How much frustration a ferromagnet on the line graph of the PtS net survives, J = (−1, −1, −0.5, −0.25, J₅)

Spins 1/2 sit on the infinite line graph of the PtS net (a site on each of its bonds, with two sites joined if those bonds meet). Its 3D cell has eight sites (A1 to A8), and A4(0,1,0) is A4 shifted by (0,1,0) cells. Each cell's 24 bonds form five symmetry classes:
class 1, J₁ = −1: A1–A2, A3–A4, A5–A8, A6–A7 (making dimers)
class 2, J₂ = −1: A1–A4(0,1,0), A2–A3(0,1,0), A5–A6, A7–A8 (making dimers)
class 3, J₃ = −0.5: A1–A3(0,1,0), A2–A4(0,1,0), A5–A7, A6–A8 (making dimers)
class 4, J₄ = −0.25: A1–A6(1,0,1), A1–A8(0,0,1), A2–A5, A2–A7(1,0,0), A3–A6(1,0,1), A3–A8(0,0,1), A4–A5, A4–A7(1,0,0) (making squares)
class 5, J₅ > 0: A1–A3, A2–A4, A5–A7(1,0,0), A6–A8(−1,0,0) (making dimers)
H = Σ J Sᵢ·Sⱼ counts each bond once, with ħ = 1. Bound J₅*, the largest J₅ at which the fully polarized state is a ground state.

Bounds are rounded outwards (lower ones down, upper ones up). Gaps and percentages come from the printed bounds.

Let p₁, p₂, p₃, p₄, p₅ average the singlet projector Π = 1/4 − S·S by class. A cell's energy exceeds the polarized state's by 4p₁ + 4p₂ + 2p₃ + 2p₄ − 4J₅p₅. Three spins obey aΠ₁₂ + bΠ₂₃ ≥ Π₁₃/(1/a + 1/b) for a, b > 0, like conductances in series. The path A1–A8(0,0,1)–A3 spans a class-5 bond. Sharing each ferromagnetic coupling among that path's symmetry copies gives 1/4 to each of its two class-4 bonds. So J₅* ≥ 1/(2 × 4) = 1/8.

To test a magnon, tilt the spins by small angles proportional to u = 1, 1, −1, −1, 0, 0, 0, 0 on A1, A2, A3, A4, A5, A6, A7, A8, changing sign with each step along the second axis. A bond's Π is then proportional to (Δu)², and by class Σ(Δu)² is 0, 0, 0, 8 × 1² = 8 and 2 × 2² = 8. So J₅* ≤ (0.25 × 8)/8 = 1/4 = 0.25.

Each of these optimized states lies below the polarized one for J₅ over its entry, by interval arithmetic.
state | J₅* ≤
two magnons over 3000 nearby relative positions, with Bloch phases (180°, 180°, 0°) per cell | 0.248
16 unentangled spins, repeated by (1,1,0) (1,0,−1) (1,−1,0), with p₅ = 0.50 | 0.251
one 16-site cluster, repeated by (1,1,0) (1,0,−1) (1,−1,0), with p₅ = 0.55 | 0.235
one 16-site cluster joined by three 4-site gates, repeated by (1,1,0) (1,−1,0) (0,0,1), with p₅ = 0.58 | 0.228
A search for compact bound states of three or four magnons found none that beats one magnon.

Spread the coefficients of 4p₁ + 4p₂ + 2p₃ + 2p₄ − 4J₅p₅ over a cluster to make an operator W, perhaps with added terms whose weights cancel over equivalent places. If W ≥ 0, then summing its symmetry copies shows that no state lies below the polarized one, so J₅* ≥ J₅. Here are six of 50 clusters tried with tuned weights, each the best trade-off of bound and simplicity in its size range, except IV, picked as a weaker contrast:
I, A1 with its six neighbours: A1, A2, A3(0,1,0), A4(0,1,0), A3, A8(0,0,1), A6(1,0,1)
II, A1 with its six neighbours and two further sites: A1, A2, A3(0,1,0), A4(0,1,0), A3, A8(0,0,1), A6(1,0,1), A5(0,0,1), A7(1,0,1)
III, a triangle with eight of its ten neighbours: A1, A3, A8(0,0,1), A6(1,0,1), A7(0,0,1), A2, A4, A1(0,−1,0), A3(0,1,0), A2(0,−1,0), A4(0,1,0)
IV, a square with its eight neighbours: A1, A2, A4, A3, A5, A7(1,0,0), A8(0,0,1), A6(1,0,1), A1(0,−1,0), A2(0,−1,0), A3(0,1,0), A4(0,1,0)
V, a triangle with its ten neighbours: A1, A3, A8(0,0,1), A6(1,0,1), A6(0,0,1), A5(0,0,1), A7(0,0,1), A2, A4, A1(0,−1,0), A3(0,1,0), A2(0,−1,0), A4(0,1,0)
VI, a triangle with its ten neighbours and one further site: A1, A3, A8(0,0,1), A6(1,0,1), A6(0,0,1), A5(0,0,1), A7(0,0,1), A2, A4, A1(0,−1,0), A3(0,1,0), A2(0,−1,0), A4(0,1,0), A5
The table has the best J₅ at which a search by Newton's method certified each, to 0.001, with the number of free weights in brackets.
cluster | sites | equal weights | tuned weights | added pair terms | added four-site terms | gap relative to 0.228 | seconds
I | 7 | 0.151 | 0.170 (5) | none free | none free | 25% | 0.3
II | 9 | 0.143 | 0.178 (7) | 0.180 (10) | 0.183 (31) | 20% | 3
III | 11 | 0.159 | 0.181 (7) | 0.182 (15) | not run | 20% | 3
IV | 12 | 0.152 | 0.170 (2) | none free | not run | 25% | 2
V | 13 | 0.148 | 0.191 (12) | 0.191 (27) | not run | 16% | 19
VI | 14 | 0.174 | 0.191 (13) | 0.191 (31) | not run | 16% | 35

At J₅ = 0.18, number the sites of III from 1 to 11 and share out these weights evenly:
Π, class 1, total 4: 4.9 over 1–6, 2–7; −0.9 over 8–10, 9–11
Π, class 2, total 4: 3.09 over 1–11, 2–10; 2.17 over 3–5; −1.26 over 6–9, 7–8
Π, class 3, total 2: 3.2 over 1–9, 2–8; −1.2 over 6–11, 7–10
Π, class 4, total 2: 1.03 over 1–3, 2–3; 0.97 over 1–4, 2–4
Π, class 5, total −0.72: −0.48 over 1–2; −0.23 over 3–4; −0.01 over 6–7
Interval Cholesky factorization proves W ≥ 0.00013 outside the polarized multiplet, where it vanishes, so J₅* ≥ 0.18. The table's 0.181 comes from a separate certificate at that J₅, with the weights tuned to seven decimals.

The best lower bound is the table's entry for V with tuned weights, whose certificate isn't printed. So 0.191 ≤ J₅* ≤ 0.228. Cluster V closes 64% of the distance from 0.125 to 0.228. The softest single magnon found would put the threshold at 0.250, which the state of one 16-site cluster joined by three 4-site gates proves too high by at least 0.022.